An electron in a layer with a Coulomb-like wall potential and an electric field: hypervirial bounds

In effective atomic units, H = −½ d²/dz² − 0.5/z + 0.25z acts in the 1D continuum region 0 < z < 3, with ψ = 0 on both walls. The electric force is 0.25, towards the left wall. Use moments of the density to locate E, the lowest level, and its force on the wall at z = R = 3, meaning −∂E/∂R at fixed potential.

Bounds, including intermediate ones, are rounded outwards (lower ones down, upper ones up), and the e at which the search starts is rounded down. Gaps come from the printed numbers.

With z = 3x and e = 18E, u = ψ obeys −u″ + Qu = eu, where Q = −3/x + (27/2)x. Let ∫u² dx = 1 and w = u′(1)². For g(0) = 0, the commutator with g∂ + ∂g gives ⟨Dg⟩ = g(1)w, where Dg = ½g‴ + 2(e − Q)g′ − Q′g. So
  g = x: w = 2e + 3⟨1/x⟩ − (81/2)⟨x⟩
  g = x²: w = 4e⟨x⟩ + 9 − (135/2)⟨x²⟩
  g = x³: w = 6e⟨x²⟩ + 3 + 15⟨x⟩ − (189/2)⟨x³⟩
  g = x⁴: w = 8e⟨x³⟩ + 12⟨x⟩ + 21⟨x²⟩ − (243/2)⟨x⁴⟩
  g = x⁵: w = 10e⟨x⁴⟩ + 30⟨x²⟩ + 27⟨x³⟩ − (297/2)⟨x⁵⟩
  g = x⁶: w = 12e⟨x⁵⟩ + 60⟨x³⟩ + 33⟨x⁴⟩ − (351/2)⟨x⁶⟩
If Dg > 0 inside and g(1) ≤ 0, the two sides have opposite signs, so no level has that e. Dg is linear in e, so checking two energies excludes all between. The windows below are placed knowing the levels, from local-energy bounds.

The term 0.25z is at least 0. Removing the wall at z = 3 lowers every level, to the Coulomb level n = 1, so E ≥ −0.5²/(2·1²) = −0.1250. The search therefore starts at e = −3.

g = 2x − 9x² + 12x³ − 6x⁴ has g(1) = −1 and
  x·Dg = e(4x − 36x² + 72x³ − 48x⁴) + 6 − 45x + 27x² + (963/2)x³ − 1134x⁴ + 729x⁵.
At e = −3 that is 6 − 57x + 135x² + (531/2)x³ − 990x⁴ + 729x⁵, which stays above 0.75 on 0 < x < 1, coming closest near x = 0.19.
At e = 0 that is 6 − 45x + 27x² + (963/2)x³ − 1134x⁴ + 729x⁵, which stays above 0.22 on 0 < x < 1, coming closest near x = 0.24.
This excludes −3 ≤ e ≤ 0.

g = 5x − 37x² + 68x³ − 39x⁴ − 10x⁵ + 13x⁶ has g(1) = 0 and
  x·Dg = e(10x − 148x² + 408x³ − 312x⁴ − 100x⁵ + 156x⁶) + 15 − 129x + (699/2)x² + (2757/2)x³ − 5916x⁴ + (10335/2)x⁵ + 1485x⁶ − (4563/2)x⁷.
At e = 0 that is 15 − 129x + (699/2)x² + (2757/2)x³ − 5916x⁴ + (10335/2)x⁵ + 1485x⁶ − (4563/2)x⁷, which stays above 0.97 on 0 < x < 1, coming closest near x = 0.64.
At e = 5 that is 15 − 79x − (781/2)x² + (6837/2)x³ − 7476x⁴ + (9335/2)x⁵ + 2265x⁶ − (4563/2)x⁷, which stays above 0.026 on 0 < x < 1, coming closest near x = 0.25.
This excludes 0 ≤ e ≤ 5.

g = −5x² + 26x³ − 46x⁴ + 34x⁵ − 9x⁶ has g(1) = 0 and
  x·Dg = e(−20x² + 156x³ − 368x⁴ + 340x⁵ − 108x⁶) + 33x − 162x² + (783/2)x³ − 2079x⁴ + 5292x⁵ − 5049x⁶ + (3159/2)x⁷.
At e = 17 that is 33x − 502x² + (6087/2)x³ − 8335x⁴ + 11072x⁵ − 6885x⁶ + (3159/2)x⁷, which stays above 0.19x on 0 < x < 1, coming closest near x = 0.63.
At e = 19 that is 33x − 542x² + (6711/2)x³ − 9071x⁴ + 11752x⁵ − 7101x⁶ + (3159/2)x⁷, which stays above 0.23x on 0 < x < 1, coming closest near x = 0.67.
This excludes 17 ≤ e ≤ 19.

Local-energy bounds show that the lowest level is the only one between e = 5 and 17, with the next Δ ≈ 29.0 higher. For each degree of g, linear programs extend chains of excluded windows inwards from those two values until the steps become small, each aimed part of the way to the known level and checked exactly. On what is left, any g with g(1) = 1 puts w between the extremes of Dg.
degree | new windows | e ≥ | e ≤ | gap/Δ | w ≥ | w ≤ | seconds
4 | 0 | 5 | 17 | 0.41 | 0 | 24 | 0.06
6 | 7 | 5.4 | 11.7 | 0.22 | 5.5 | 13.2 | 0.2
8 | 13 | 7.5 | 9.2 | 0.059 | 7.7 | 9.9 | 0.3
10 | 16 | 7.65 | 8.52 | 0.030 | 7.8 | 9.0 | 0.4
12 | 11 | 7.69 | 8.19 | 0.017 | 7.92 | 8.54 | 0.4
14 | 12 | 7.74 | 8.08 | 0.012 | 7.98 | 8.40 | 0.6
16 | 4 | 7.77 | 8.07 | 0.010 | 8.02 | 8.39 | 0.4
The best of these give 0.431 ≤ E ≤ 0.449, and the force w/(2R³) = w/54 lies between 0.1485 and 0.1554.

The eigenfunction has e ≈ 7.826, ⟨1/x⟩ ≈ 3.131, ⟨x⟩ ≈ 0.4186 and ⟨x²⟩ ≈ 0.2076 (uncertified), so the first relation reads w ≈ 15.652 + 9.393 − 16.953 ≈ 8.09.